Bazley's bounds for two particles on a 3-sphere, with softened dipolar repulsion

Two spin-½ fermions on the surface of a 3-sphere in ℝ⁴ have H = −½(∇₁² + ∇₂²) + V, with V = 20/(1 + r³) along the chord r, for unit radius. E is the lowest level of symmetry ³Pᵉ, whose states are functions of r times x₁y₂ − x₂y₁.

Bounds are rounded outwards (lower ones down, upper ones up). Gaps come from the printed numbers.

Write the state as f(r) times the free state with orbital momenta 1 and 1. On f, H = 3 + K + V, and means ⟨…⟩ have the weight r⁴(4 − r²)^(3/2) on [0, 2]. Here Krᵏ = ¼k(k + 8) rᵏ − k(k + 3) rᵏ⁻², so Kr² = −10 + 5r² and Kr⁴ = −28r² + 12r⁴. ⟨Krᵏ⟩ = 0 and ⟨r⟩ = μ = (4096/945)/π ≈ 1.379680 give ⟨r²⟩ = 2, ⟨r³⟩ = (24/11)μ, ⟨r⁴⟩ = 14/3, ⟨r⁵⟩ = (768/143)μ, ⟨r⁶⟩ = 12, ⟨r⁷⟩ = (2048/143)μ, ⟨r⁸⟩ = 33, ⟨r⁹⟩ = (98304/2431)μ and ⟨r¹¹⟩ = (5505024/46189)μ.

K has eigenfunctions f₀ = 1, f₁ = 1 − (1/2)r² and f₂ = 1 − (6/5)r² + (3/10)r⁴, at 0, 5 and 12, and ⟨f₁²⟩ = ⟨1 − r² + (1/4)r⁴⟩ = 1 − 2 + 7/6 = 1/6 and ⟨f₂²⟩ = ⟨1 − (12/5)r² + (51/25)r⁴ − (18/25)r⁶ + (9/100)r⁸⟩ = 1 − 24/5 + 238/25 − 216/25 + 297/100 = 1/20. If P projects on the first n, Schwarz's inequality gives Bazley's V ≥ P(PV⁻¹P)⁻¹P. K plus this smaller operator is an n × n matrix with all other levels untouched, so its levels are lower bounds. V⁻¹ = (1 + r³)/20 needs
⟨f₀|1 + r³|f₀⟩ = ⟨1 + r³⟩ = 1 + (24/11)μ
⟨f₀|1 + r³|f₁⟩ = ⟨1 − (1/2)r² + r³ − (1/2)r⁵⟩ = 1 − 1 + (24/11)μ − (384/143)μ = −(72/143)μ
⟨f₁|1 + r³|f₁⟩ = ⟨1 − r² + r³ + (1/4)r⁴ − r⁵ + (1/4)r⁷⟩ = 1/6 + (56/143)μ
⟨f₀|1 + r³|f₂⟩ = ⟨1 − (6/5)r² + r³ + (3/10)r⁴ − (6/5)r⁵ + (3/10)r⁷⟩ = (24/715)μ
⟨f₁|1 + r³|f₂⟩ = ⟨1 − (17/10)r² + r³ + (9/10)r⁴ − (17/10)r⁵ − (3/20)r⁶ + (9/10)r⁷ − (3/20)r⁹⟩ = −(1512/12155)μ
⟨f₂|1 + r³|f₂⟩ = ⟨1 − (12/5)r² + r³ + (51/25)r⁴ − (12/5)r⁵ − (18/25)r⁶ + (51/25)r⁷ + (9/100)r⁸ − (18/25)r⁹ + (9/100)r¹¹⟩ = 1/20 + (504/4199)μ.
Normalized, V⁻¹ ≈ [[0.2005, −0.08508, 0.01036], [−0.08508, 0.2121, −0.09400], [0.01036, −0.09400, 0.2156]], which is inverted before rounding.
n = 1 gives the level 20/(1 + (24/11)μ) ≈ 4.987 < 5, so E − 3 ≥ 4.987.
For n = 2, inverting and adding K gives [[6.0103, 2.4110], [2.4110, 10.6822]], with lowest eigenvalue 8.34625 − √(2.33595² + 2.4110²) ≈ 4.989 < 12, so E − 3 ≥ 4.989.
For n = 3, inverting and adding K gives [[6.16979, 2.90503, 0.97025], [2.90503, 12.21224, 3.00499], [0.97025, 3.00499, 17.90177]], with lowest eigenvalue 4.995 < 21, so E − 3 ≥ 4.995.

Rayleigh–Ritz in the same functions gives upper bounds. Here are the bounds on E − 3, with gaps relative to V's shift of this level, about 5.00.
n | lower | upper | gap
1 | 4.987 | 6.188 | 24%
2 | 4.989 | 5.005 | 0.32%
4 | 4.99668 | 4.99691 | 0.0046%
8 | 4.9968549537 | 4.9968549590 | 1.1×10⁻⁷%
Altogether 7.9968549537 ≤ E ≤ 7.9968549590.